7 to 24 fermions held together by springs and Coulomb repulsion in two dimensions

N identical fermions move in the two-dimensional continuum at zero total momentum, with H = Σpᵢ²/2m + Σv(rᵢⱼ) over all pairs and v(r) = r² + 0.5/r. Units are ħ = m = 1. They have three spin states. Bound the bottom E of the spectrum when these hold 3 + 3 + 1, 4 + 3 + 2, 10 + 8 + 1 or 15 + 8 + 1 particles.

Bounds are rounded outwards (lower ones down, upper ones up), with each boson energy in the summary rounded up. Gaps come from the printed numbers.

Pairs. At zero total momentum H is the sum over pairs of ap² + v with a = 2/N (Hall–Post), so an even pair is above that operator's lowest even level, and an odd pair above its lowest odd one. Even pairs outnumber odd ones by at most Σ(column − row) over the Young diagram whose columns are the spin populations.
Stars. H is also half the sum, over each choice of a central particle, of the others moving independently around it in ap² + v with a = 1/(N − 1) (Lévy-Leblond). They must fill its levels by Pauli's rule. Let Fₙ be the sum of the lowest n states; labels such as 1p count the levels within a partial wave. A spin state with n particles then contributes [(N − n)Fₙ + nFₙ₋₁]/2.
Upper bounds come from determinants of oscillator orbitals, the lowest being exp(−r²/2s), filled in the order x, y, xx, xy, …. With Q quanta, their internal kinetic energy is (Q + (N − 1))/2s, and their potential energy is a sum of Talmi integrals Iₖ, the means of v in the densities r²ᵏ exp(−r²/2s). As v is convex in r², any tangent α + λr² lies below it, and that solvable problem bounds E from the same side (envelope theory).

N = 3 + 3 + 1. At a = 2/7 the even and odd levels are at least 2.053 and 2.717. The diagram gives −1, so at least 11 of the 21 pairs are odd, and E ≥ 10 × 2.053 + 11 × 2.717 ≥ 50.41. At a = 1/6 the lowest states are at or above 1.858 (1s) and 2.282 (1p ×2), so E ≥ 4 F₃ + 3 F₂ + 3 F₁ = 4 × 6.422 + 3 × 4.140 + 3 × 1.858 ≥ 43.68. The determinant has Q = 4 and ⟨H⟩ = 5/s + 9I₀ + 10I₁ + 2I₂. At s = 0.331, I₀, I₁, … ≈ 1.751, 1.869, 2.394, so ⟨H⟩ ≈ 15.11 + 39.24 and E ≤ 54.35. The tangent at r = 1.01 has α ≈ 0.7426 and λ ≈ 0.7574, so E ≥ 21α + 10√(14λ) ≥ 48.15.

N = 4 + 3 + 2. At a = 2/9 the even and odd levels are at least 1.955 and 2.497. The diagram gives −3, so on average at least 19.5 of the 36 pairs are odd, and E ≥ 16.5 × 1.955 + 19.5 × 2.497 ≥ 80.94. At a = 1/8 the lowest states are at or above 1.774 (1s), 2.102 (1p ×2) and 2.659 (1d ×2), so E ≥ 2.5 F₄ + 5 F₃ + 5 F₂ + F₁ = 2.5 × 8.637 + 5 × 5.978 + 5 × 3.876 + 1 × 1.774 ≥ 72.63. The determinant has Q = 7 and ⟨H⟩ = 7.5/s + (221/16)I₀ + (275/16)I₁ + (11/16)I₂ + (69/16)I₃. At s = 0.293, I₀, I₁, … ≈ 1.74370, 1.75085, 2.19214, 2.70578, so ⟨H⟩ ≈ 25.5973 + 67.3534 and E ≤ 92.96. The tangent at r = 1.01 has α ≈ 0.7426 and λ ≈ 0.7574, so E ≥ 36α + 15√(18λ) ≥ 82.11.

N = 10 + 8 + 1. At a = 2/19 the even and odd levels are at least 1.728 and 2.009. The diagram gives −63, so at least 117 of the 171 pairs are odd, and E ≥ 54 × 1.728 + 117 × 2.009 ≥ 328.3. At a = 1/18 the lowest states are at or above 1.587 (1s), 1.739 (1p ×2), 2.054 (1d ×2), 2.433 (1f ×2), 2.435 (2s) and 2.617 (2p ×2), so E ≥ 4.5 F₁₀ + 5 F₉ + 5.5 F₈ + 4 F₇ + 9 F₁ = 4.5 × 21.708 + 5 × 19.091 + 5.5 × 16.474 + 4 × 14.039 + 9 × 1.587 ≥ 354.1. The determinant has Q = 34 and ⟨H⟩ = 26/s + ⟨V⟩. At s = 0.197, ⟨H⟩ ≈ 132.0 + 320.4 and E ≤ 452.4. The tangent at r = 1.03 has α ≈ 0.7282 and λ ≈ 0.7712, so E ≥ 171α + 52√(38λ) ≥ 406.0.

N = 15 + 8 + 1. At a = 1/12 the even and odd levels are at least 1.672 and 1.897. The diagram gives −123, so on average at least 199.5 of the 276 pairs are odd, and E ≥ 76.5 × 1.672 + 199.5 × 1.897 ≥ 506.3. At a = 1/23 the lowest states are at or above 1.543 (1s), 1.662 (1p ×2), 1.923 (1d ×2), 2.245 (1f ×2), 2.291 (2s), 2.433 (2p ×2), 2.598 (1g ×2), 2.715 (2d ×2) and 2.967 (1h ×2), so E ≥ 4.5 F₁₅ + 7.5 F₁₄ + 8 F₈ + 4 F₇ + 11.5 F₁ = 4.5 × 33.953 + 7.5 × 30.986 + 8 × 15.494 + 4 × 13.203 + 11.5 × 1.543 ≥ 579.6. The determinant has Q = 54 and ⟨H⟩ = 38.5/s + ⟨V⟩. At s = 0.174, ⟨H⟩ ≈ 221.3 + 521.9 and E ≤ 743.2. The tangent at r = 1.05 has α ≈ 0.7143 and λ ≈ 0.7840, so E ≥ 276α + 77√(48λ) ≥ 669.5.

Summary. The first bound puts every pair in the even level. The gap is between the best lower bound and the upper one, relative to the trial state's kinetic energy.
N | no Pauli rule | parity | stars | envelope | upper bound | gap
3 + 3 + 1 | 43.11 | 50.41 | 43.68 | 48.15 | 54.35 | 26% (parity)
4 + 3 + 2 | 70.38 | 80.94 | 72.63 | 82.11 | 92.96 | 42% (envelope)
10 + 8 + 1 | 295.4 | 328.3 | 354.1 | 406.0 | 452.4 | 35% (envelope)
15 + 8 + 1 | 461.4 | 506.3 | 579.6 | 669.5 | 743.2 | 33% (envelope)
Subtracting the energy of a Gaussian state of as many bosons proves that antisymmetry costs at least 50.41 − 45.09 = 5.32 for N = 7, 82.11 − 74.47 = 7.64 for N = 9, 406.0 − 326.6 = 79.4 for N = 19 and 669.5 − 518.1 = 151.4 for N = 24.